Extended Bose–Hubbard model on the square-kagome lattice at filling 1/2

Each site of the infinite square-kagome lattice (a square array of squares of A sites, whose facing sides form triangles with a shared tip B) holds any number of bosons, n = b†b. An A site (2/3 of all) has 2 square bonds and 2 tip bonds, and a B site has 4 tip bonds.
H = −Σ_square K_ij − Σ_tip K_ij + 2 Σ_square n_i n_j + 2 Σ_tip n_i n_j + Σ u_i, with K_ij = b_i†b_j + h.c. and u = 3n(n − 1).
Bound e, the lowest energy per site at mean density ⟨n⟩ = 1/2.

Bounds and percentage ranges are rounded outwards (lower ends down, upper ends up). Gaps and other percentages come from the printed numbers.

Anderson's bound writes H as a sum of overlapping cluster Hamiltonians h, each at least its lowest level. Single bonds need no chemical potential here. Each h conserves N = Σ n, so small N can be diagonalized (levels at or near the minimum are rounded down, to certified floors). For the tail of large N, h is bounded by a sum of one-site floors, since ±K_ij ≤ n_i + n_j, and n_i n_j ≥ 0.
A square bond has h = −K₁₂ + 2n₁n₂ + ¼(u₁ + u₂). On |1, 1⟩, |2, 0⟩ (symmetrized) it is [2, −2; −2, 3/2]. For N = 0…3 the lowest levels are 0, −1.0001, −0.266, 2.197. For whole n the floor is 0.75n² − 1.75n ≥ 0.6n − 1.7 on each end, so h ≥ 0.6N − 3.4, which is at least −1 from N = 4 on.
A tip bond, from A to B, has h = −K₁₂ + 2n₁n₂ + ¼u₁ + ¼u₂. On |0, 2⟩, |1, 1⟩, |2, 0⟩ it is [3/2, −√2, 0; −√2, 2, −√2; 0, −√2, 3/2]. For N = 0…3 the lowest levels are 0, −1.0001, −0.266, 2.197. For whole n the floor is 0.75n² − 1.75n ≥ 0.6n − 1.7 on A and 0.75n² − 1.75n ≥ 0.6n − 1.7 on B, so h ≥ 0.6N − 3.4, which is at least −1 from N = 4 on.
So e ≥ 2/3 × (−1.0001) + 4/3 × (−1.0001) ≥ −2.001.

For the star of bonds around an A site, let h be 0.68u − 0.57n at the centre, plus the mean of 0.16u − 0.32n − K + 2n n_centre over its 2 square neighbours, plus the mean of 0.16u − 0.32n − K + 2n n_centre over its 2 tip neighbours. For N = 0…6 the lowest levels are 0, −1.386, −1.612, −1.6139, −1.512, −1.309, −0.993, and none is below −0.573 from there to N = 16. For whole n the floor is 2.04n² − 4.61n ≥ 0.9n − 3.47 on the centre, 0.24n² − 0.9n ≥ 0.9n − 3.36 on each of 2 tips and 0.24n² − 0.9n ≥ 0.9n − 3.36 on each of 2 tips, so h ≥ 0.9N − 16.91, which is at least −1.61 from N = 17 on.
For the star of bonds around a B site, let h be 0.68u − 0.57n at the centre, plus the mean of 0.32u − 0.64n − 2K + 4n n_centre over its 4 tip neighbours. For N = 0…6 the lowest levels are 0, −1.386, −1.612, −1.6139, −1.512, −1.309, −0.993, and none is below −0.573 from there to N = 16. For whole n the floor is 2.04n² − 4.61n ≥ 0.9n − 3.47 on the centre and 0.24n² − 0.9n ≥ 0.9n − 3.36 on each of 4 tips, so h ≥ 0.9N − 16.91, which is at least −1.61 from N = 17 on.
The stars add up to H with u replaced by u − 1.21n, so e ≥ 0.605 + 2/3 × (−1.6139) + 1/3 × (−1.6139) ≥ −1.009.

Trial states bound e from above. The best Gutzwiller product of one-site states that was found has probabilities P(0), P(1), … ≈ 0.547, 0.407, 0.044, 0.002, <0.001, … with |⟨b⟩| = 0.68 on A, and 0.547, 0.407, 0.044, 0.002, <0.001, … with |⟨b⟩| = 0.68 on B. From its unrounded amplitudes, on-site energy 0.292, neighbours' interaction 1 and hopping −1.827 give e ≤ −0.535. Products of clusters of 2 sites, holding 1/4 of the square bonds and 1/4 of the tip bonds, give −0.593. Those of 3 sites, holding 1/2 of the square bonds and 1/2 of the tip bonds, give −0.663.

In the table, a cluster's bonds first have equal weights within a class, each with its share of its ends. Then each u, n, K_ij and n_i n_j gets its own weight. The chemical potential is optimized for every entry. Sectors up to the listed N (lower for a row's smaller clusters) are certified one by one, on symmetric states, which hold the lowest level by Perron–Frobenius. A double star is a bond and every bond that touches it. A star's rim is the bonds among its tips. 'With all neighbours' adds every adjacent site, and all bonds among them. An asterisk means that the tail's floor is reached, so a higher N could do better. Gaps from the reweighted bounds to −0.663 are relative to T = 1.80, the size of the hopping energy in the cluster product.
clusters | sites | N ≤ | states in the largest sector | e ≥ (equal) | e ≥ (reweighted) | gap | seconds
bonds | 2, 2 | 24 | 25 | −2.001 | −2.001 | 74% | 0.2
triangles | 3 | 7 | 20 | −1.234 | −1.234 | 32% | 0.06
4-rings + tip bonds | 4, 2 | 17 | 165 | −1.761 | −1.729* | 59% | 0.6
stars | 5, 5 | 16 | 1485 | −1.071 | −1.009 | 19% | 2
stars with their rims | 5, 5 | 16 | 2445 | −1.075 | −1.002 | 19% | 2
double stars | 7, 7 | 17 | 57882 | −1.004* | −0.956* | 16% | 95
bonds with all neighbours | 7, 7 | 17 | 57882 | −1.005 | −0.952* | 16% | 96

For the bonds with all neighbours, leaving the weights of n, of u or of the bonds unoptimized gives −0.957, −0.963 or −1.000. With all weights free, also making equivalent sites agree on every P(n) up to n = 4 is inconclusive, as that search ended with a weaker bound. Thus −0.952 ≤ e ≤ −0.663, and the Gutzwiller bound is too high by 7.1% to 24% of T.

With the hopping scaled by s, using reweighted stars with their rims:
s | e ≥ | Gutzwiller e ≤ | its largest |⟨b⟩|
1/4 | 0.340 | 0.616 | 0.54
1/2 | −0.077 | 0.335 | 0.63
3/4 | −0.531 | −0.087 | 0.66
5/4 | −1.483 | −0.998 | 0.68
3/2 | −1.969 | −1.470 | 0.69
2 | −2.950 | −2.431 | 0.70
As e is concave in s, the true hopping energy at s = 1 is at least (−2.95 + 0.663)/1 = −2.287 and at most (−0.663 − 0.34)/0.75 < −1.337.